Casimir bounds for Ni₆ as a ring of 6 with second-neighbour bonds

All 6 sites are Ni²⁺ (s = 1). H = Σ J Sᵢ·Sⱼ over 12 bonds (model values, cm⁻¹):
J = 4 on 1–2, 1–6, 2–3, 3–4, 4–5, 5–6
J = −4 on 1–3, 1–5, 2–4, 2–6, 3–5, 4–6
Bound E₀, the lowest of its 729 energies, by splitting H into solvable pieces.

Bounds are rounded outwards (lower ones down, upper ones up). Gaps, the slack and its shares come from the printed numbers.

If H is a sum of pieces, E₀ is at least the sum of their lowest eigenvalues. S(A) sums the spins on the sites A, so S(A)² = Σ s(s+1) + 2Σ Sᵢ·Sⱼ. Two such spins of sizes a and b, coupled to c (written a ⊗ b → c), have S(A)·S(B) = [c(c+1) − a(a+1) − b(b+1)]/2. Images are under the 12 symmetries generated by (2 6)(3 5) and (1 2)(3 6)(4 5).

Minimizing each bond, E₀ ≥ −6×4×1×(1 + 1) − 6×4×1×1 = −72. That would need S₁·S(2,6) = −2×2 = −4, below its minimum −3.

A star is a site with some of its neighbours. A linear program shares the couplings among stars:
  2 S₁·S(2,6) ≥ −2×1×(2 + 1) = −6; likewise S₂·S(1,3), S₃·S(2,4), S₄·S(3,5), S₅·S(4,6) and S₆·S(1,5)
  −4 S₁·S₃ ≥ −4×1×1 = −4; likewise S₁·S₅, S₂·S₄, S₂·S₆, S₃·S₅ and S₄·S₆
Pairs in several pieces get their full J: 2×2 = 4 on 1–2 (and pairs equivalent by symmetry). So E₀ ≥ −6×6 − 6×4 = −60. Triangles such as S(1,2,3)² gain nothing. Bicliques such as S(1,4)·S(2,3,5,6) gain nothing.

Any state's mean energy bounds E₀ from above. A collinear state with 2, 4, 6 down satisfies every bond and gives −12×4 = −48. In a coupled state Sᵢ acts as gᵢS(A) (projection theorem), with g = 1 at first. Joining A to B adds the energy K times the product S(A)·S(B), where K = Σ J gᵢgⱼ over the bonds between them:
  Align S(1,3,5) to 3: g = 1/3, inner bonds −3×4×1 = −12.
  Align S(2,4,6) to 3: g = 1/3, inner bonds −3×4×1 = −12.
  S(1,3,5) with S(2,4,6), 3 ⊗ 3 → 0: product (0 − 12 − 12)/2 = −12, K = 6×4×(1/3)×(1/3) = 8/3, energy −32.
So E₀ ≤ −2×12 − 32 = −56, with S = 0.

method | certified E₀ | relative gap to −57.066
12 bonds | ≥ −72.000 | 26%
+ 66 stars | ≥ −60.000 | 5.1%
+ 8 triangles | ≥ −60.000 | 5.1%
+ 30 bicliques | ≥ −60.000 | 5.1%
+ mixtures of S(A)², S(B)², S(A)·S(B) (<0.1 s) | ≥ −60.000 | 5.1%
SDP, ⟨O†O⟩ ≥ 0 for O linear in the spins (3 moments, <0.1 s) | ≥ −96.001 | 68%
SDP, O quadratic (20 moments, <0.1 s) | ≥ −57.184 | 0.21%
collinear | ≤ −48.000 | 16%
coupled | ≤ −56.000 | 1.9%
diagonalization (blocks ≤ 40, <0.1 s) | −57.067 to −57.066 | 0

Uncertified ⟨Sᵢ·Sⱼ⟩, averaged over images, in the ground state (coupled state in brackets): −1.403 (−1.333) on 1–2, 0.975 (1.000) on 1–3. The last split's slack, −57.066 + 60 = 2.934, divides among its pieces by how far their means in that state (from unrounded correlations) exceed their minima:
piece | mean | minimum | share with images
2 S₁·S(2,6) | −5.612 | −6 | 79%
−4 S₁·S₃ | −3.899 | −4 | 21%

Diagonalization finds S = 0 for the ground state. It puts other total spins, led by 1, above −54.290, so at least 2.776 cm⁻¹ higher.